2 particles with the Gaussian core exp(−4r²) in a periodic 2D cell

2 identical classical particles lie in a periodic cell of area 2, which is a 60° rhombus. They and their images interact by v(r) = exp(−4r²). Enclose e₀, the least value of the energy per particle e.

Bounds, including those on the frustration, are rounded outwards (lower ones down, upper ones up). Gaps come from the printed bounds.

The edges are 1.52, 1.52, and the wave exp(2πik·x) with indices (n₁ n₂) has k² = q/1.732, where q = n₁² + n₂² − n₁n₂. Take Ewald's split v = s + w with s = v and w = 0, as this Gaussian is narrow, and let a hat denote the Fourier transform. Then e = b + ½ Σ s(r) + ½ Σ m ŵ(k). The first sum is over a particle's partners and images, averaged over particles, and the second over k ≠ 0, with m = |Σ exp(2πik·x)|²/4. The constant is b = [ŵ(0) − w(0)]/2 = 0. Both sums are nonnegative, and a particle's own images give 0.000292, so e₀ ≥ 0.0002.

A Bravais lattice fits if its reciprocal basis has integer indices with determinant ±2. The best found is:
basis | q | first three r (partners) | ½ Σ s | e, at most
(1 0) (1 2) | 1, 3 | 0.76 (2), 1.316 (2), 1.52 (6) | 0.100592602 | 0.100592602
The best of 301 numerical descents is lower by 0.031299996. Its fractional coordinates are about (0 0), (0.33 0.33). A particle's nearest partners average 3 at 0.88, and its verified energy gives e₀ ≤ 0.069292606.

Following Delsarte and Yudin, move a function g(x) = Σ g_k cos(2πk·x)/2 from the first sum to the second. Both stay nonnegative if g lies below s summed over images and g_k ≥ −ŵ(k), and the bound rises by [g₀ − g(0)]/2. Linear programs find g, and Taylor bounds on boxes prove the inequality. Gaps are relative to the 0.0693 between b and the upper bound. The relaxed (dual) optimum can give an unused wave an impossible m ≤ −0.002, and the first with k² < 5.5 is named.
q up to | waves | lower bound | gap | violated | seconds
1 | 6 | 0.069292583 | 3.3×10⁻⁵% | – | 0.04 (second of two passes)
So 0.069292583 ≤ e₀ ≤ 0.069292606. The smallest gaps also reflect the solver's tolerance, which tightens from row to row.

The waves of the best certificate, with m averaged over those related by symmetry (uncertified; 0 means zero within the solvers' tolerance):
indices | number | q | k | g_k | m, relaxed | m, trial
(1 1) | 6 | 1 | 0.760 | 0 | 0.25 | 0.25

The infinite triangular crystal has e = 0.029596724. This cell provably frustrates it, by between 0.0396 and 0.0397 per particle.